A two-dimensional donor in a disc with a magnetic field and a Robin wall: Temple and Lehmann bounds

In effective atomic units, H = ½(−i∇ + A)² − 1/r acts in the 2D continuum region r < 2, with ∂ψ/∂r = −½ψ at r = 2. The vector potential A_φ = ½r describes a uniform field B = 1. States go as e^(imφ). Enclose E, the lowest level with m = −1. Levels are counted within that sector.

Bounds, including intermediate ones, are rounded outwards (lower ones down, upper ones up). Gaps and percentages come from the printed numbers.

If E < ρ ≤ E₂, the second level, then (H − E)(H − ρ) ≥ 0. That gives Temple's E ≥ ⟨H⟩ − variance/(ρ − ⟨H⟩) whenever ⟨H⟩ < ρ. Here ½(m/r + A_φ)² = 0.5/r² − 0.5 + 0.125r². A polynomial with one node whose local energy Hψ/ψ is proved to exceed 2.29 shows that E₂ does too. Rounding down, take ρ = 2.2.

Put r = 2x and write the radial function as r f(x). On 0 < x < 1,
  Hf = [−x f″ − 3f′ − (4 + 4x − 4x³)f]/(8x).
The measure is x³ dx, and f needs f′(1) = −2f(1). The first three basis functions are
  f₁ = 3 − 2x,  Hf₁ = −(3/4)/x − 1/2 + x + (3/2)x² − x³
  f₂ = 4x − 3x²,  Hf₂ = −(3/2)/x + 1 − ½x + (3/2)x² + 2x³ − (3/2)x⁴
  f₃ = 5x² − 4x³,  Hf₃ = −5 + 5x − ½x² + 2x³ + (5/2)x⁴ − 2x⁵
i, j | ⟨fᵢ, fⱼ⟩ | ⟨fᵢ, Hfⱼ⟩ | ⟨Hfᵢ, Hfⱼ⟩
1, 1 | 31/60 | −59/420 | 11/105
1, 2 | 89/210 | −47/560 | 5689/36960
2, 2 | 61/168 | −13/1680 | 481/1760
1, 3 | 5/14 | −37/720 | 109/630
2, 3 | 53/168 | 1783/55440 | 478019/1441440
3, 3 | 101/360 | 1501/18480 | 683471/1441440

Alone, f₁ has ⟨H⟩ = −59/217 ≈ −0.27189 and variance 0.12884. Subtracting 0.12884/2.4719 ≈ 0.05212 gives E ≥ −0.3241.
The 2×2 secular equation 22536ε² − 45540ε − 16813 = 0 has roots −0.31887 and 2.3397 (rounded up), so E ≤ −0.31887. Lehmann's vector, which maximizes the Temple bound, is near
  f = 5f₁ − 2f₂ = 15 − 18x + 6x²,
  Hf = −(3/4)/x − 9/2 + 6x + (9/2)x² − 9x³ + 3x⁴,
with ⟨H⟩ = −87/275 ≈ −0.31636 and variance 0.007462. Subtracting 0.007462/2.516 ≈ 0.00297 gives E ≥ −0.31933.
The 3×3 secular equation ε³ − 9.94434ε² + 15.1838ε + 5.88822 ≈ 0 has roots −0.31900, 2.3253 and 7.9382 (rounded up), so E ≤ −0.31900. Lehmann's vector is near
  f = 22f₁ − 11f₂ + f₃ = 66 − 88x + 38x² − 4x³,
  Hf = −27 + (65/2)x + 16x² − 42x³ + 19x⁴ − 2x⁵,
with ⟨H⟩ ≈ −0.318516 and variance 0.001332. Subtracting 0.001332/2.519 ≈ 0.000529 gives E ≥ −0.319045.

More polynomials close the gap, which is given relative to Δ = E₂ − E ≈ 2.62:
functions | Ritz upper | Temple with Ritz's vector | Lehmann lower | gap/Δ | seconds
1 | −0.271 | −0.325 | −0.325 | 0.021 | 0.001
2 | −0.31887 | −0.31942 | −0.31929 | 1.6e-4 | 0.002
3 | −0.319008 | −0.319086 | −0.319040 | 1.2e-5 | 0.003
4 | −0.31901808 | −0.31901872 | −0.31901862 | 2.1e-7 | 0.005
6 | −0.3190181221 | −0.3190181274 | −0.3190181261 | 1.5e-9 | 0.008

At ρ = 2.2, raising the lower bound from −0.319040 to −0.3190181261 closes 68% of the 3-function gap.

Local-energy bounds on the lowest level at five values of m:
m | lower | upper
1 | 0.6809 | 0.6810
0 | −1.9665 | −1.9664
−1 | −0.3191 | −0.3190
−2 | 0.1738 | 0.1739
−3 | 0.8593 | 0.8594
So E lies above the lowest level of m = 0, and below every level of m = 1, −2 and −3.